30 free fermions in a polyomino of 15 squares

· A B C · ·
· D E F G ·
H I J K L M
· N O · · ·

A to O are unit squares. Spinless fermions fill the lowest 30 levels λₙ of the continuum −∇² in their union, which has hard walls. Bound each level and the total energy. What would spin change?

Bounds are rounded outwards (lower ones down, upper ones up). Gaps and percentages come from the printed bounds.

With area 15, the Li–Yau bound on the sum is 2π×30²/15 ≥ 376.9. Cutting the region into rectangles, and freeing each side that isn't entirely wall, lowers every level. A rectangle's levels are π² times the sum of (half-waves/length)² along x and y:

piece | size | hard on | levels/π²
ABCDEFIJK | 3×3 | top | 0 + (1/6)² = 1/36; (1/3)² + (1/6)² = 5/36; 0 + (1/2)² = 1/4; (1/3)² + (1/2)² = 13/36; (2/3)² + (1/6)² = 17/36; 0 + (5/6)² = 25/36; (2/3)² + (1/2)² = 25/36; (1/3)² + (5/6)² = 29/36; 1 + (1/6)² = 37/36; (2/3)² + (5/6)² = 41/36; 1 + (1/2)² = 5/4; 0 + (7/6)² = 49/36; (1/3)² + (7/6)² = 53/36; 1 + (5/6)² = 61/36; (2/3)² + (7/6)² = 65/36; (4/3)² + (1/6)² = 65/36; (4/3)² + (1/2)² = 73/36; 0 + (3/2)² = 9/4; (1/3)² + (3/2)² = 85/36; 1 + (7/6)² = 85/36; (4/3)² + (5/6)² = 89/36; too high: (2/3)² + (3/2)² = 97/36
G | 1×1 | right, top | (1/2)² + (1/2)² = 1/2; (1/2)² + (3/2)² = 5/2; (3/2)² + (1/2)² = 5/2; too high: (3/2)² + (3/2)² = 9/2
H | 1×1 | left, bottom, top | (1/2)² + 1 = 5/4; too high: (3/2)² + 1 = 13/4
LM | 2×1 | right, bottom | (1/4)² + (1/2)² = 5/16; (3/4)² + (1/2)² = 13/16; (5/4)² + (1/2)² = 29/16; (1/4)² + (3/2)² = 37/16; too high: (3/4)² + (3/2)² = 45/16
NO | 2×1 | left, right, bottom | (1/2)² + (1/2)² = 1/2; 1 + (1/2)² = 5/4; (1/2)² + (3/2)² = 5/2; (3/2)² + (1/2)² = 5/2; too high: 1 + (3/2)² = 13/4

Hard partitions raise every level:

piece | size | levels/π²
ABDEIJNO | 2×4 | (1/2)² + (1/4)² = 5/16; (1/2)² + (1/2)² = 1/2; (1/2)² + (3/4)² = 13/16; 1 + (1/4)² = 17/16; (1/2)² + 1 = 5/4; 1 + (1/2)² = 5/4; 1 + (3/4)² = 25/16; (1/2)² + (5/4)² = 29/16; 1 + 1 = 2; (3/2)² + (1/4)² = 37/16; (1/2)² + (3/2)² = 5/2; (3/2)² + (1/2)² = 5/2; 1 + (5/4)² = 41/16; (3/2)² + (3/4)² = 45/16; 1 + (3/2)² = 13/4; (3/2)² + 1 = 13/4; (1/2)² + (7/4)² = 53/16; (3/2)² + (5/4)² = 61/16; 1 + (7/4)² = 65/16; 2² + (1/4)² = 65/16; too high: (1/2)² + 2² = 17/4
C, H, M | 1×1 | 1 + 1 = 2; too high: 1 + 2² = 5
FGKL | 2×2 | (1/2)² + (1/2)² = 1/2; (1/2)² + 1 = 5/4; 1 + (1/2)² = 5/4; 1 + 1 = 2; (1/2)² + (3/2)² = 5/2; (3/2)² + (1/2)² = 5/2; 1 + (3/2)² = 13/4; (3/2)² + 1 = 13/4; too high: (1/2)² + 2² = 17/4

Crouzeix–Raviart levels μₙ on triangles of diameter at most h give 1/λₙ ≤ 1/μₙ + (0.1893h)² (Liu). This proves λ₃₅ ≥ 36.9, which lets the Lehmann–Goerisch method turn 34 piecewise polynomial Ritz functions into lower bounds. Level by level, there are four lower bounds and two upper ones:

n | ≥ cut | ≥ enclosing 6×4 box | ≥ Liu | ≥ Lehmann | ≤ Ritz | ≤ partitioned
1 | 0.27 | 0.89 | 1.70 | 1.70860 | 1.70861 | 3.09
2 | 1.37 | 1.71 | 3.59 | 3.61324 | 3.61326 | 4.94
3 | 2.46 | 2.74 | 4.18 | 4.19607 | 4.19608 | 4.94
4 | 3.08 | 3.08 | 6.38 | 6.41002 | 6.41004 | 8.02
5 | 3.56 | 3.56 | 6.71 | 6.75092 | 6.75094 | 10.49
6 | 4.66 | 4.93 | 8.01 | 8.07066 | 8.07069 | 12.34
7 | 4.93 | 5.00 | 9.77 | 9.83819 | 9.83821 | 12.34
8 | 4.93 | 5.82 | 10.52 | 10.59392 | 10.59395 | 12.34
9 | 6.85 | 6.64 | 11.08 | 11.15557 | 11.15559 | 12.34
10 | 6.85 | 6.85 | 12.46 | 12.53646 | 12.53647 | 15.43
11 | 7.95 | 7.47 | 12.92 | 13.00431 | 13.00433 | 17.89
12 | 8.01 | 8.01 | 14.25 | 14.37258 | 14.37262 | 19.74
13 | 10.14 | 9.32 | 15.28 | 15.37723 | 15.37726 | 19.74
14 | 11.24 | 9.93 | 15.97 | 16.07581 | 16.07583 | 19.74
15 | 12.33 | 10.14 | 17.07 | 17.22412 | 17.22415 | 19.74
16 | 12.33 | 10.48 | 17.41 | 17.55934 | 17.55937 | 19.74
17 | 12.33 | 10.96 | 19.60 | 19.73920 | 19.73921 | 22.83
18 | 13.43 | 12.33 | 19.76 | 19.96342 | 19.96349 | 24.68
19 | 14.53 | 12.33 | 20.58 | 20.75861 | 20.75864 | 24.68
20 | 16.72 | 12.40 | 22.16 | 22.41631 | 22.41638 | 24.68
21 | 17.82 | 14.05 | 23.76 | 24.03287 | 24.03298 | 24.68
22 | 17.82 | 14.25 | 24.03 | 24.29633 | 24.29647 | 25.30
23 | 17.88 | 15.42 | 24.17 | 24.44379 | 24.44397 | 27.76
24 | 20.01 | 15.69 | 25.42 | 25.72791 | 25.72813 | 32.08
25 | 22.20 | 15.90 | 26.97 | 27.27343 | 27.27370 | 32.08
26 | 22.82 | 16.51 | 28.23 | 28.58872 | 28.58914 | 32.08
27 | 23.30 | 16.72 | 28.48 | 28.85439 | 28.85487 | 32.08
28 | 23.30 | 17.88 | 29.33 | 29.72585 | 29.72645 | 32.70
29 | 24.39 | 18.16 | 30.59 | 31.00406 | 31.00496 | 37.63
30 | 24.67 | 18.98 | 31.48 | 31.92113 | 31.92233 | 40.10

Below, bracketing sums the cut and partitioned columns, and the finer Liu row and the last row sum theirs. The other rows are separate runs. Rows with a polynomial degree use Lehmann–Goerisch and Ritz, on meshes that are plain or graded towards the re-entrant corners. Liu's totals are compared with the last upper bound.

method | size | total ≥ | total ≤ | gap/upper | time
bracketing | 5 and 5 pieces | 372 | 627 | 41% | –
Liu, h = 0.35 | 680 edges | 458.3 | – | 13% | 0.1 s
Liu, h = 0.088 | 11360 edges | 521.8 | – | 1.0% | 2.8 s
degree 2 | 201 functions | no bound, as Ritz value 34 is 39.33 | 552.6 | – | 20 ms
degree 3 | 481 functions | 517 | 529 | 2.3% | 90 ms
degree 3, graded | 991 functions | 522.0 | 528.2 | 1.2% | 0.2 s
degree 5, graded | 4301 functions | 527.2330 | 527.2382 | 0.00099% | 0.9 s

With spin ½, the 30 particles can share orbitals.

up, down | lower | upper | share of the polarized energy
29, 1 | 497.02 | 497.03 | 94%
28, 2 | 469.62 | 469.64 | 89%
27, 3 | 444.09 | 444.11 | 84%
26, 4 | 421.65 | 421.66 | 80%
25, 5 | 399.81 | 399.82 | 76%
24, 6 | 380.61 | 380.62 | 72%
23, 7 | 364.72 | 364.73 | 69%
22, 8 | 350.87 | 350.88 | 67%
21, 9 | 337.73 | 337.74 | 64%
20, 10 | 326.23 | 326.24 | 62%
19, 11 | 316.82 | 316.83 | 60%
18, 12 | 310.44 | 310.45 | 59%
17, 13 | 305.85 | 305.86 | 58%
16, 14 | 302.19 | 302.20 | 57%
15, 15 | 301.85 | 301.86 | 57%